Delsarte–Yudin bounds for 35 particles on the sphere S⁴ with the flat-topped repulsion exp(−(r/1.5)⁸)

N = 35 classical particles lie on the unit sphere in ℝ⁵, and r is the chord between two. The energy E sums exp(−(r/1.5)⁸) over all 595 pairs, and E₀ is its minimum. Particles may coincide.

Bounds are rounded outwards (lower ones down, upper ones up). Gaps and the slack on the trial come from the printed bounds, and shares of the slack are rounded so that they add up.

Write exp(−(r/1.5)⁸) as f(t), with t = x·y = 1 − r²/2. The zonal polynomials of S⁴ are P₁ = t, P₂ = (5t² − 1)/4, P₃ = (7t³ − 3t)/4, P₄ = (21t⁴ − 14t² + 1)/8, P₅ = (33t⁵ − 30t³ + 5t)/8, … By the addition theorem, each structure factor S_k = 1 + (2/35) Σ_pairs P_k(t) is a sum of squares. For h = Σ c_k P_k,
E = 612.5 c₀ − 17.5 h(1) + Σ_pairs (f − h) + 17.5 Σ_(k≥1) c_k S_k,
so E₀ ≥ 612.5 c₀ − 17.5 h(1) if h ≤ f and c₁, c₂, … ≥ 0. Numerically f = 0.514 + 0.801 P₁ − 0.0390 P₂ − 0.462 P₃ + 0.0508 P₄ + 0.222 P₅ − 0.0439 P₆ + … The negative P₂ term rules out h = f.

Linear programs find h, and interval arithmetic proves h ≤ f. The dual optimum (uncertified) gives a particle w partners at each contact point t, and its first negative S_k shows the least degree worth trying next.
degree | t (w) with w ≥ 0.01 | f(t) | lower bound | next S_k ≤ −0.002 (k ≤ 20) | seconds
1 | −0.391 (25.2), 1 (8.8) | 0.097, 1 | 197.20 | – | 0.02

The best of 300 descents puts the particles on 4 sites, to within r = 0.02: 3 sites holding 9 and 1 site holding 8. Pairs of sites lie at t = −0.345 (×3), −0.322 (×3). Its S_k start 0.014, 5.9, 14, 7.8, 6.5, 11. Its verified energy gives 197.20 ≤ E₀ ≤ 199.69. Random positions average 305.9, so the correlation energy (the amount that the upper bound saves) is 106.2. Relative to the correlation energy, the gap is 2.3% at degree 1.

A short certificate is exactly
h = 0.3503 + 0.649 P₁,
with h ≤ f proved on 9 subintervals. It has h(1) = 0.9993 against f(1) = 1, so E₀ ≥ 197.07. Its slack on the trial is 2.62. From unrounded values, S₁ supplies 5.9% of that. The table shares out the rest, assigning the trial's pairs to the nearest local minimum of f − h.
t | P₁ | f | h | pairs | share of slack
−0.391 | −0.391 | 0.0966 | 0.0965 | 459 | 90.5%
1 | 1 | 1.0000 | 0.9993 | 136 | 3.6%

The same h gives E₀ ≥ 0.17515N² − 0.49965N for every N.
N | lower | trial's sites × occupancy | upper
33 | 174.24 | 1×9 + 3×8 | 176.62
34 | 185.48 | 2×9 + 2×8 | 188.04
35 | 197.07 | 3×9 + 1×8 | 199.69
36 | 209.00 | 4×9 | 211.57
37 | 221.29 | 1×10 + 3×9 | 224.21

Must particles come close? If all pairs have r ≥ r₀, h ≤ f is only needed there, and degree 20 gives E ≥ 197.70 for r₀ = 0.1, E ≥ 199.23 for r₀ = 0.2 and E ≥ 205.52 for r₀ = 0.3. The last exceeds the upper bound, so every ground state has a pair with r < 0.3.